Ising asymmetric ladder, with J₁, J₂, J₃, J₄ and h

Each cell of an infinite asymmetric ladder has spins a and b, each ±1. A prime marks a spin of the previous cell. The energy is the sum over cells of w = J₁ab + J₂aa′ + J₃bb′ + J₄ba′ − h(a + b). Bound the least energy per cell, E₀, over all sequences, for (J₁, J₂, J₃, J₄, h) = (9, −6, 6, 8, 21), (1, 2, 4, −6, 4) and (1, 3, 1, 2, 8).

Write a cell (a, b) as U = ++, X = +−, Y = −+ or D = −−. A sequence is a walk v → v′ on 4 states, the last cell, and w(x) is the cost of appending x. For any function u, u(v′) − u(v) telescopes, so E₀ ≥ min [w + u(v′) − u(v)] over all steps. Any cycle's mean cost is an upper bound, and the best u reaches the minimum mean cycle.

For (9, −6, 6, 8, 21), no step is cheaper than appending U to D, so E₀ ≥ 9 + 6 − 6 − 8 − 42 = −41. Let fₖ(v) = min [w + fₖ₋₁(v′)], with f₀ = 0, be the least cost of k steps from v.

v | w(U) | w(X) | w(Y) | w(D) | f₁ | f₂ | f₃ | f₄
U | −25 | −29 | 11 | 43 | −29 | −66 | −95 | −132
X | −37 | −17 | −1 | 55 | −37 | −66 | −103 | −132
Y | −29 | −1 | −17 | 47 | −29 | −58 | −95 | −124
D | −41 | 11 | −29 | 59 | −41 | −70 | −107 | −136

Cutting the walk into free pieces of k steps gives E₀ ≥ min fₖ/k = −41, −35, −107/3, −34. Karp's algorithm finds the cycle (UX), which gives E₀ ≤ −33, leaving gaps of 8.7%, 2.2%, 2.9%, 1.1%. Gaps are relative to the full range of the energy per cell, from the minimum to the maximum mean cycle, 92. Take u = min [fₖ + 33k] over k = 0 to 4. Then no excess Δ = w + u(v′) − u(v) + 33 is negative:

v | u | Δ(U) | Δ(X) | Δ(Y) | Δ(D)
U | 0 | 8 | 0 | 44 | 68
X | −4 | 0 | 16 | 36 | 84
Y | 0 | 4 | 28 | 16 | 72
D | −8 | 0 | 48 | 12 | 92

Δ vanishes along X → U → X, which repeats (UX), so E₀ = J₂ − J₃ − h = −33. No other cycle ties. A cheapest fault, …(UX) UUX (UX)…, pays 8 on U → U. Now vary h ≥ 0 alone. As E₀ is concave, certificates at the crossings and limits (not shown) prove the whole table.

a ground state | E₀ | range
(X) | −17 | 0 ≤ h ≤ 5
(UX) | −12 − h | 5 ≤ h ≤ 29
(U) | 17 − 2h | h ≥ 29

For (1, 2, 4, −6, 4), no step is cheaper than appending U to X, so E₀ ≥ 1 + 2 − 4 − 6 − 8 = −15.

v | w(U) | w(X) | w(Y) | w(D) | f₁ | f₂ | f₃ | f₄
U | −7 | 3 | −5 | 9 | −7 | −18 | −33 | −44
X | −15 | 11 | −13 | 17 | −15 | −26 | −41 | −52
Y | 1 | −13 | 11 | 1 | −13 | −28 | −39 | −54
D | −7 | −5 | 3 | 9 | −7 | −20 | −31 | −46

So E₀ ≥ min fₖ/k = −15, −14, −41/3, −27/2. Karp's algorithm finds the cycle (XY), which gives E₀ ≤ −13, leaving gaps of 8.3%, 4.2%, 2.8%, 2.1%. Gaps are relative to the full range, 24. Take u = min [fₖ + 13k] over k = 0 to 4. Then no excess Δ = w + u(v′) − u(v) + 13 is negative:

v | u | Δ(U) | Δ(X) | Δ(Y) | Δ(D)
U | 0 | 6 | 14 | 6 | 22
X | −2 | 0 | 24 | 0 | 32
Y | −2 | 16 | 0 | 24 | 16
D | 0 | 6 | 6 | 14 | 22

Δ vanishes along Y → X → Y, which repeats (XY), so E₀ = J₄ − J₁ − J₂ − J₃ = −13. No other cycle ties. A cheapest fault, …(XY) XUY (XY)…, pays 6 on U → Y. Now vary h ≥ 0 alone.

a ground state | E₀ | range
(XY) | −13 | 0 ≤ h ≤ 7
(U) | 1 − 2h | h ≥ 7

For (1, 3, 1, 2, 8), no step is cheaper than appending U to D, so E₀ ≥ 1 − 3 − 1 − 2 − 16 = −21.

v | w(U) | w(X) | w(Y) | w(D) | f₁ | f₂ | f₃ | f₄
U | −9 | −1 | −1 | 11 | −9 | −20 | −29 | −40
X | −11 | 1 | −3 | 13 | −11 | −22 | −31 | −42
Y | −19 | −3 | 1 | 21 | −19 | −28 | −39 | −48
D | −21 | −1 | −1 | 23 | −21 | −30 | −41 | −50

So E₀ ≥ min fₖ/k = −21, −15, −41/3, −25/2. Karp's algorithm finds the cycle (UY), which gives E₀ ≤ −10, leaving gaps of 33%, 15%, 11%, 7.6%. Gaps are relative to the full range, 33. Take u = min [fₖ + 10k] over k = 0 to 4. Then no excess Δ = w + u(v′) − u(v) + 10 is negative:

v | u | Δ(U) | Δ(X) | Δ(Y) | Δ(D)
U | 0 | 1 | 7 | 0 | 10
X | −2 | 1 | 11 | 0 | 14
Y | −9 | 0 | 14 | 11 | 29
D | −11 | 0 | 18 | 11 | 33

Δ vanishes along Y → U → Y, which repeats (UY), so E₀ = J₃ − J₂ − h = −10. No other cycle ties. A cheapest fault, …(UY) UUY (UY)…, pays 1 on U → U. Now vary h ≥ 0 alone.

a ground state | E₀ | range
(UD) | −5 | 0 ≤ h ≤ 3
(UY) | −2 − h | 3 ≤ h ≤ 9
(U) | 7 − 2h | h ≥ 9